Order of two Bloch levels at Γ in a hexagonal lattice with space group P6cc

A particle in the infinite continuum has H = −∇² + V, with

V = 0.2 C₁ + 0.2 C₂ + 0.1 C₃
C₁ = cos x + cos y + cos(x − y)
C₂ = [cos x + cos y + cos(x − y)] sin 2z
C₃ = [cos(3x − 2y) − cos(3x − y) − cos(2x − 3y) + cos(2x + y) + cos(x − 3y) − cos(x + 2y)] sin z

The coordinates are the phases bᵢ·r of the cell's reciprocal basis, so ∇² = ∂x² + ∂x∂y + ∂y² + 0.5∂z², with energies in units of ħ²b₁²/2m. Reciprocal vectors G = (h, j, l) have integer entries, and |G|² = h² + hj + j² + 0.5l².

At Bloch vector k = (0, 0, 0), sector A is even under (x, y, z) → (−y, −x, z + π), and odd under (−x, −x + y, z + π). Sector B is even under (−x, −x + y, z + π) and (−x + y, y, z + π). Bound their lowest levels, E_A and E_B, and Δ = E_B − E_A.

Bounds and percentage ranges are rounded outwards (lower limits down, upper ones up), and each term in a sum's upper bound is rounded up. Percentages, and bounds on Δ for this V, come from the printed numbers.

Term by term V ≥ −(0.2×3 + 0.2×3 + 0.1×6) = −1.8, and subdividing the cell proves V ≥ v = −0.642.

Sector A has symmetrized waves of kinetic energy 1, 3, 3, …, of which eight are needed.

function | kinetic energy t | mean square
f₁ = sin x − sin y − sin(x − y) | 1 | 3/2
f₂ = [sin x − sin y − sin(x − y)] sin 2z | 3 | 3/4
f₃ = [sin(2x − y) − sin(x − 2y) − sin(x + y)] sin z | 3.5 | 3/4
f₄ = sin 2x − sin 2y − sin(2x − 2y) | 4 | 3/2
f₅ = [sin 2x − sin 2y − sin(2x − 2y)] sin 2z | 6 | 3/4
f₆ = [sin(3x − 2y) + sin(3x − y) − sin(2x − 3y) − sin(2x + y) − sin(x − 3y) − sin(x + 2y)] sin z | 7.5 | 3/2
f₇ = [sin(4x − 2y) − sin(2x − 4y) − sin(2x + 2y)] sin z | 12.5 | 3/4
f₈ = [sin(4x − 3y) + sin(4x − y) − sin(3x − 4y) − sin(3x + y) − sin(x − 4y) − sin(x + 3y)] sin z | 13.5 | 3/2

C₁f₁ = −f₁ + (1/2) f₄
C₂f₁ = −f₂ + (1/2) f₅
C₃f₁ = f₃ − (1/2) f₆ + f₇ − (1/2) f₈
Vf₁ = −0.2 f₁ − 0.2 f₂ + 0.1 f₃ + 0.1 f₄ + 0.1 f₅ − 0.05 f₆ + 0.1 f₇ − 0.05 f₈

So f₁ has energy θ = 1 − 0.2 = 0.8, and squared couplings (after normalization) w₂ = 0.2²/2 = 0.02, w₃ = 0.1²/2 = 0.005, w₄ = 0.1² = 0.01, w₅ = 0.1²/2 = 0.005, w₆ = 0.05² = 0.0025, w₇ = 0.1²/2 = 0.005 and w₈ = 0.05² = 0.0025. Orthogonal to f₁, H ≥ t + v ≥ 3 − 0.642 = 2.358. By the Schur complement, any E below 2.358 with Σ w/(t + v − E) ≤ θ − E is a lower bound. At E = 0.778 the sum is 0.02/1.58 + 0.005/2.08 + 0.01/2.58 + 0.005/4.58 + 0.0025/6.08 + 0.005/11.08 + 0.0025/12.08 ≤ 0.0127 + 0.0025 + 0.0039 + 0.0011 + 0.0005 + 0.0005 + 0.0003 = 0.0215, and θ − E = 0.022, so E_A ≥ 0.778. Temple's inequality, with variance Σw = 0.05 and the second level at least 2.358, gives 0.8 − 0.05/1.558 ≥ 0.767. V averages −0.2 in f₂, so f₁ + u f₂ has energy (0.8 − 0.2 u + 1.4 u²)/(1 + 0.5 u²), and u = 0.1 gives E_A ≤ 0.791.

Sector B starts at t = 0, 1, 2, …, of which four are needed.

function | t | mean square
g₁ = 1 | 0 | 1
g₂ = cos x + cos y + cos(x − y) | 1 | 3/2
g₃ = [cos x + cos y + cos(x − y)] sin 2z | 3 | 3/4
g₄ = [cos(3x − 2y) − cos(3x − y) − cos(2x − 3y) + cos(2x + y) + cos(x − 3y) − cos(x + 2y)] sin z | 7.5 | 3/2

C₁g₁ = g₂
C₂g₁ = g₃
C₃g₁ = g₄
Vg₁ = 0.2 g₂ + 0.2 g₃ + 0.1 g₄

Here θ = 0, and w₂ = 0.2²×(3/2) = 0.06, w₃ = 0.2²×(3/4) = 0.03 and w₄ = 0.1²×(3/2) = 0.015. E must stay below 1 − 0.642 = 0.358. At E = −0.14 the sum is 0.06/0.498 + 0.03/2.498 + 0.015/6.998 ≤ 0.121 + 0.013 + 0.003 = 0.137, and θ − E = 0.14, so E_B ≥ −0.14. Temple's inequality, with variance Σw = 0.105, gives 0 − 0.105/0.358 ≥ −0.30. V averages 0.2 in g₂, so g₁ + u g₂ has energy (0.6 u + 1.8 u²)/(1 + 1.5 u²), and u = −0.16 gives E_B ≤ −0.04.

So far −0.931 ≤ Δ ≤ −0.818, which already puts B lower. Now let P project on a sector's n functions of least kinetic energy, listed above or not. Ritz's upper bound ignores the rest. Schur's lower bound keeps the couplings to them, but lowers V to −0.642 among them. Aronszajn's lowers W = V + 0.642 ≥ 0 to WP(PWP)⁻¹PW, and also bounds the second level, which Temple's inequality needs.

sector | n | Ritz (upper) | Schur | Aronszajn | Temple | (upper − best lower)/splitting | time
A | 1 | 0.800 | 0.778 | 0.779 | 0.767 | 2.5% | 4 ms
A | 3 | 0.7901 | 0.7809 | 0.7813 | 0.7738 | 1.0% | 4 ms
A | 8 | 0.7838 | 0.7826 | 0.7826 | 0.7785 | 0.14% | 5 ms
A | 18 | 0.78333 | 0.78266 | 0.78266 | 0.77959 | 0.080% | 6 ms
A | 40 | 0.7826925 | 0.7826912 | 0.7826912 | 0.7826813 | 0.00015% | 10 ms
B | 1 | 0.00 | −0.14 | −0.12 | −0.20 | 14% | 4 ms
B | 4 | −0.048 | −0.061 | −0.061 | −0.083 | 1.5% | 4 ms
B | 10 | −0.0562 | −0.0588 | −0.0588 | −0.0702 | 0.31% | 4 ms
B | 22 | −0.058569 | −0.058587 | −0.058587 | −0.058745 | 0.0021% | 6 ms
B | 49 | −0.05858559 | −0.05858585 | −0.05858585 | −0.05859029 | 3.1×10⁻⁵% | 11 ms

Hence −0.84127835 ≤ Δ ≤ −0.84127679, and B is lower. Among all the levels at this k (uncertified), E_A is band 4 and E_B is band 1.

First-order perturbation theory gives Δ = −0.8. Second order gives 0.8 − 0.02/2 − 0.005/2.5 − 0.01/3 − 0.005/5 − 0.0025/6.5 − 0.005/11.5 − 0.0025/12.5 ≈ 0.7826473 for A, which is provably too low, by 0.0052% to 0.0054% of |Δ|. For B it gives 0 − 0.06/1 − 0.03/3 − 0.015/7.5 ≈ −0.0720000, which is provably too low, by about 1.6% of |Δ|.

With λV in place of V, the two unrounded second-order sums predict Δ ≈ −1 + 0.2 λ − 0.05465 λ².

λ | predicted | certified Δ
−1 | −1.25 | [−1.28, −1.27]
0.25 | −0.953 | [−0.954, −0.953]
0.5 | −0.914 | [−0.912, −0.911]
1 | −0.855 | [−0.842, −0.841]
2 | −0.819 | [−0.731, −0.730]
4 | −1.07 | [−0.571, −0.570]